The order of the low levels of C₂¹⁰⁺ at R = 0.3 bohr

Two electrons move in the continuum around fixed nuclei: C(1) and C(2) are a distance R apart, where R = 0.3. In atomic units Ĥ = h₁ + h₂ + 1/r₁₂, with h = −∇²/2 − 6/r_C(1) − 6/r_C(2). Energies omit the nuclear repulsion, 36/0.3 = 120. The point group is D∞h, of whose rotations about the z axis only multiples of 45° are used to sort the states. Levels are numbered 1¹Σg⁺, 2¹Σg⁺, … in each sector. How much of their order can be proved?

Bounds are rounded outwards (lower ones down, upper ones up). Gaps come from the printed numbers.

The states of h below −3.6 are counted by the eigenvalues above 1 of its Birman–Schwinger kernel. Expanding that in 1300 Sturmians, with a bound on the rest, shows that eigenvalue number 31 is at most 0.931, so there are only 30: 6×σg + 4×σu + 4×πu + 2×πg + 2×δg + δu + φu. Gaussian orbitals |i⟩ approximate those, and σu + πg + πu + 2×σg more allow for correlation. Bounds on their residuals prove h ≥ Σ eᵢ|i⟩⟨i| − 3.6(1 − P), where P projects on all 37. These are the main ones used below, with their radius about the centre of charge and their e:

orbital | √⟨r²⟩ | e
1σg | 0.245 | −41.610
1σu | 0.366 | −23.481
1πu | 0.526 | −15.765
2σg | 0.724 | −13.367
2σu | 0.99 | −9.149
3σg | 0.88 | −8.384
1πg | 0.92 | −8.137
1δg | 0.98 | −7.716
2πu | 1.2 | −7.333
4σg | 1.5 | −6.527
3σu | 1.9 | −4.934

Without repulsion a configuration has its bare energy, the sum of its e. A state with an electron outside P is only known to lie above −41.610 − 3.6 = −45.210, a ceiling on every bound from these orbitals. Bazley's projection restores part of the repulsion: by Cauchy–Schwarz, 1/r₁₂ is at least the operator that is (Q r₁₂ Q)⁻¹ on a set Q of configurations and 0 elsewhere, so that replacement lowers every level. Here Q holds all 1369 products, and the true Ĥ in the same space gives upper bounds (33 s). Each gap is relative to the level's distance below the one-electron ion at −41.609.

level | leading configuration (uncertified) | its bare energy | lower | upper | gap
1¹Σg⁺ | (1σg)² over 99% | −41.610 − 41.610 = −83.220 | −79.442 | −79.135 | 0.82%
1³Σu⁺ | 1σg 1σu over 99% | −41.610 − 23.481 = −65.091 | −62.679 | −62.625 | 0.26%
1¹Σu⁺ | 1σg 1σu 99% | −41.610 − 23.481 = −65.091 | −61.458 | −61.096 | 1.9%
1³Πu | 1σg 1πu over 99% | −41.610 − 15.765 = −57.375 | −55.366 | −55.310 | 0.41%
1¹Πu | 1σg 1πu 99% | −41.610 − 15.765 = −57.375 | −55.059 | −54.892 | 1.3%
1³Σg⁺ | 1σg 2σg over 99% | −41.610 − 13.367 = −54.977 | −53.411 | −53.388 | 0.20%
2¹Σg⁺ | 1σg 2σg 99% | −41.610 − 13.367 = −54.977 | −53.193 | −53.090 | 0.90%
2³Σu⁺ | 1σg 2σu 99% | −41.610 − 9.149 = −50.759 | −49.541 | −49.503 | 0.48%
2¹Σu⁺ | 1σg 2σu 98% | −41.610 − 9.149 = −50.759 | −49.416 | −49.313 | 1.3%
2³Σg⁺ | 1σg 3σg 98% | −41.610 − 8.384 = −49.994 | −48.689 | −48.628 | 0.87%
3¹Σg⁺ | 1σg 3σg 98% | −41.610 − 8.384 = −49.994 | −48.675 | −48.601 | 1.1%
1³Πg | 1σg 1πg 98% | −41.610 − 8.137 = −49.747 | −48.495 | −48.447 | 0.70%
1¹Πg | 1σg 1πg 98% | −41.610 − 8.137 = −49.747 | −48.481 | −48.424 | 0.84%
1³Δg | 1σg 1δg 98% | −41.610 − 7.716 = −49.326 | −48.212 | −48.112 | 1.5%
1¹Δg | 1σg 1δg 98% | −41.610 − 7.716 = −49.326 | −48.208 | −48.098 | 1.7%
2³Πu | 1σg 2πu 98% | −41.610 − 7.333 = −48.943 | −47.920 | −47.887 | 0.53%
2¹Πu | 1σg 2πu 97% | −41.610 − 7.333 = −48.943 | −47.850 | −47.778 | 1.2%
3³Σg⁺ | 1σg 4σg 98% | −41.610 − 6.527 = −48.137 | −47.282 | −47.257 | 0.44%
4¹Σg⁺ | 1σg 4σg 97% | −41.610 − 6.527 = −48.137 | −47.221 | −47.166 | 0.99%
3³Σu⁺ | 1σg 3σu 99% | −41.610 − 4.934 = −46.544 | −45.863 | −45.794 | 1.6%
3¹Σu⁺ | 1σg 3σu 98% | −41.610 − 4.934 = −46.544 | −45.821 | −45.708 | 2.8%

The same calculation puts every other level at −45.563 or above, so exactly 7·1 + 4·2 + 6·3 + 4·6 = 57 states lie lower, counting each level's spin and spatial degeneracy. The proved order is 1¹Σg⁺ < 1³Σu⁺ < 1¹Σu⁺ < 1³Πu < 1¹Πu < 1³Σg⁺ < 2¹Σg⁺ < 2³Σu⁺ < 2¹Σu⁺ < {2³Σg⁺, 3¹Σg⁺} < {1³Πg, 1¹Πg} < {1³Δg, 1¹Δg} < 2³Πu < 2¹Πu < 3³Σg⁺ < 4¹Σg⁺ < {3³Σu⁺, 3¹Σu⁺}, with overlapping enclosures in braces.

Separate Temple–Lehmann bounds with correlated Gaussians narrow 1¹Σg⁺ to [−79.1450702, −79.1450519], 1³Σu⁺ to [−62.6280481, −62.6279680] and 1¹Σu⁺ to [−61.1168702, −61.1168316].

Where one configuration makes up at least half of both a triplet and a singlet of the same symmetry, the best of these enclosures test Hund's rule. The means are those of the pure configuration in each spin:

configuration | levels | ⟨r₁₂⟩ | ⟨1/r₁₂⟩ | singlet − triplet | lower level
1σg 1σu | 1³Σu⁺, 1¹Σu⁺ | 0.466, 0.334 | 2.49, 4.14 | [1.5110978, 1.5112165] | triplet
1σg 1πu | 1³Πu, 1¹Πu | 0.562, 0.506 | 2.10, 2.59 | [0.251, 0.474] | triplet
1σg 2σg | 1³Σg⁺, 2¹Σg⁺ | 0.718, 0.705 | 1.62, 1.95 | [0.195, 0.321] | triplet
1σg 2σu | 2³Σu⁺, 2¹Σu⁺ | 0.951, 0.945 | 1.28, 1.47 | [0.087, 0.228] | triplet
1σg 3σg | 2³Σg⁺, 3¹Σg⁺ | 0.851, 0.848 | 1.41, 1.46 | [−0.047, 0.088] | undecided
1σg 1πg | 1³Πg, 1¹Πg | 0.886, 0.884 | 1.34, 1.38 | [−0.034, 0.071] | undecided
1σg 1δg | 1³Δg, 1¹Δg | 0.943, 0.942 | 1.24, 1.26 | [−0.096, 0.114] | undecided
1σg 2πu | 2³Πu, 2¹Πu | 1.17, 1.16 | 1.07, 1.19 | [0.037, 0.142] | triplet
1σg 4σg | 3³Σg⁺, 4¹Σg⁺ | 1.40, 1.40 | 0.892, 0.987 | [0.036, 0.116] | triplet
1σg 3σu | 3³Σu⁺, 3¹Σu⁺ | 1.77, 1.77 | 0.729, 0.794 | [−0.027, 0.155] | undecided